37 particles with the Gaussian core exp(−4r²) in a periodic 2D cell

37 identical classical particles lie in a periodic cell of area 37, which is a 1 : 2 rectangle. They and their images interact by v(r) = exp(−4r²). Enclose e₀, the least value of the energy per particle e.

Bounds, including those on the frustration, are rounded outwards (lower ones down, upper ones up). Gaps come from the printed bounds.

The edges are 4.301, 8.602, and the wave exp(2πik·x) with indices (n₁ n₂) has k² = q/74, where q = 4n₁² + n₂². Take Ewald's split v = s + w with s = v and w = 0, as this Gaussian is narrow, and let a hat denote the Fourier transform. Then e = b + ½ Σ s(r) + ½ Σ m ŵ(k). The first sum is over a particle's partners and images, averaged over particles, and the second over k ≠ 0, with m = |Σ exp(2πik·x)|²/1369. The constant is b = [ŵ(0) − w(0)]/2 = 0. Both sums are nonnegative, so e₀ ≥ 0.

A Bravais lattice fits if its reciprocal basis has integer indices with determinant ±37. The best found are:
basis | q | first three r (partners) | ½ Σ s | e, at most
(4 3) (3 −7) | 73, 85 | 0.993 (2), 1.072 (2), 1.186 (2) | 0.03307 | 0.03307
(1 8) (4 −5) | 68, 89 | 0.959 (2), 1.097 (2), 1.214 (2) | 0.036252 | 0.03626
(2 −7) (3 8) | 65, 100 | 0.937 (2), 1.162 (2), 1.168 (2) | 0.03855 | 0.03855
(4 −1) (1 9) | 65, 85 | 0.937 (2), 1.072 (2), 1.356 (2) | 0.0407 | 0.0407
The best of 304 numerical descents is lower by 0.00089. A particle's nearest partners average 0.054 at 0.91, 0.11 at 0.93, 0.22 at 0.96–0.97, 0.32 at 1.00–1.01, 4.54 at 1.02–1.13 and 0.43 at 1.15–1.17, and its verified energy gives e₀ ≤ 0.03218.

Following Delsarte and Yudin, move a function g(x) = Σ g_k cos(2πk·x)/37 from the first sum to the second. Both stay nonnegative if g lies below s summed over images and g_k ≥ −ŵ(k), and the bound rises by [g₀ − g(0)]/2. Linear programs find g, and Taylor bounds on boxes prove the inequality. Gaps are relative to the 0.0322 between b and the upper bound. The relaxed (dual) optimum can give an unused wave an impossible m ≤ −0.002, and the first with k² < 5.5 is named.
q up to | waves | lower bound | gap | violated | seconds
20 | 36 | 0.0033 | 90% | m(0 5) = −0.12 | 0.2
49 | 76 | 0.02266 | 30% | m(2 6) = −0.26 | 0.4
81 | 130 | 0.02932 | 8.9% | m(5 0) = −0.19 | 0.7
164 | 264 | 0.02973 | 7.6% | m(0 13) = −0.12 | 1.6
245 | 388 | 0.02993 | 7.0% | m(0 16) = −0.11 | 1.6
373 | 588 | 0.02995 | 6.9% | m(2 19) = −0.024 | 2.5
So 0.02995 ≤ e₀ ≤ 0.03218.

Some waves of the best certificate, with m averaged over those related by symmetry (uncertified; 0 means zero within the solvers' tolerance):
indices | number | q | k | g_k | m, relaxed | m, trial
(0 1) | 2 | 1 | 0.116 | 0.273 | 0 | 2×10⁻⁵
(0 2) | 2 | 4 | 0.232 | 0.236 | 0 | 1×10⁻⁵
(1 0) | 2 | 4 | 0.232 | 0.237 | 0 | 6×10⁻⁵
(0 8) | 2 | 64 | 0.930 | 0.00417 | 0 | 0.0066
(4 0) | 2 | 64 | 0.930 | 0.0023 | 0 | 0.0014
(2 7) | 4 | 65 | 0.937 | 0.0031 | 0 | 0.013
(4 1) | 4 | 65 | 0.937 | 0.0020 | 0 | 0.0014
(1 8) | 4 | 68 | 0.959 | 0.0025 | 0 | 0.0025
(4 2) | 4 | 68 | 0.959 | 0.0013 | 0 | 0.0017
(3 6) | 4 | 72 | 0.986 | 0.0012 | 0 | 0.024
(4 3) | 4 | 73 | 0.993 | 0.00048 | 0 | 0.0088
(2 8) | 4 | 80 | 1.040 | 0 | 0.0049 | 0.019
(4 4) | 4 | 80 | 1.040 | 0 | 0.34 | 0.39
(0 9) | 2 | 81 | 1.046 | 0 | 0.63 | 0.59
(1 9) | 4 | 85 | 1.072 | 0 | 0.037 | 0.024
(3 7) | 4 | 85 | 1.072 | 0 | 0.032 | 0.029
(4 5) | 4 | 89 | 1.097 | 0 | 0.62 | 0.44
(2 9) | 4 | 97 | 1.145 | 2.2×10⁻⁵ | 0 | 0.0044
(0 10) | 2 | 100 | 1.162 | 0 | 0.29 | 0.15
(3 8) | 4 | 100 | 1.162 | 0.00033 | 0 | 0.0096
Over all waves, and from unrounded values, the trial's ½ Σ (ŵ + g_k) m is 48% of the gap, with 4% from (2 7), and its pairs' s − g is the rest.

The infinite triangular crystal has e = 0.02960. This cell provably frustrates it, by between 0.00035 and 0.0026 per particle.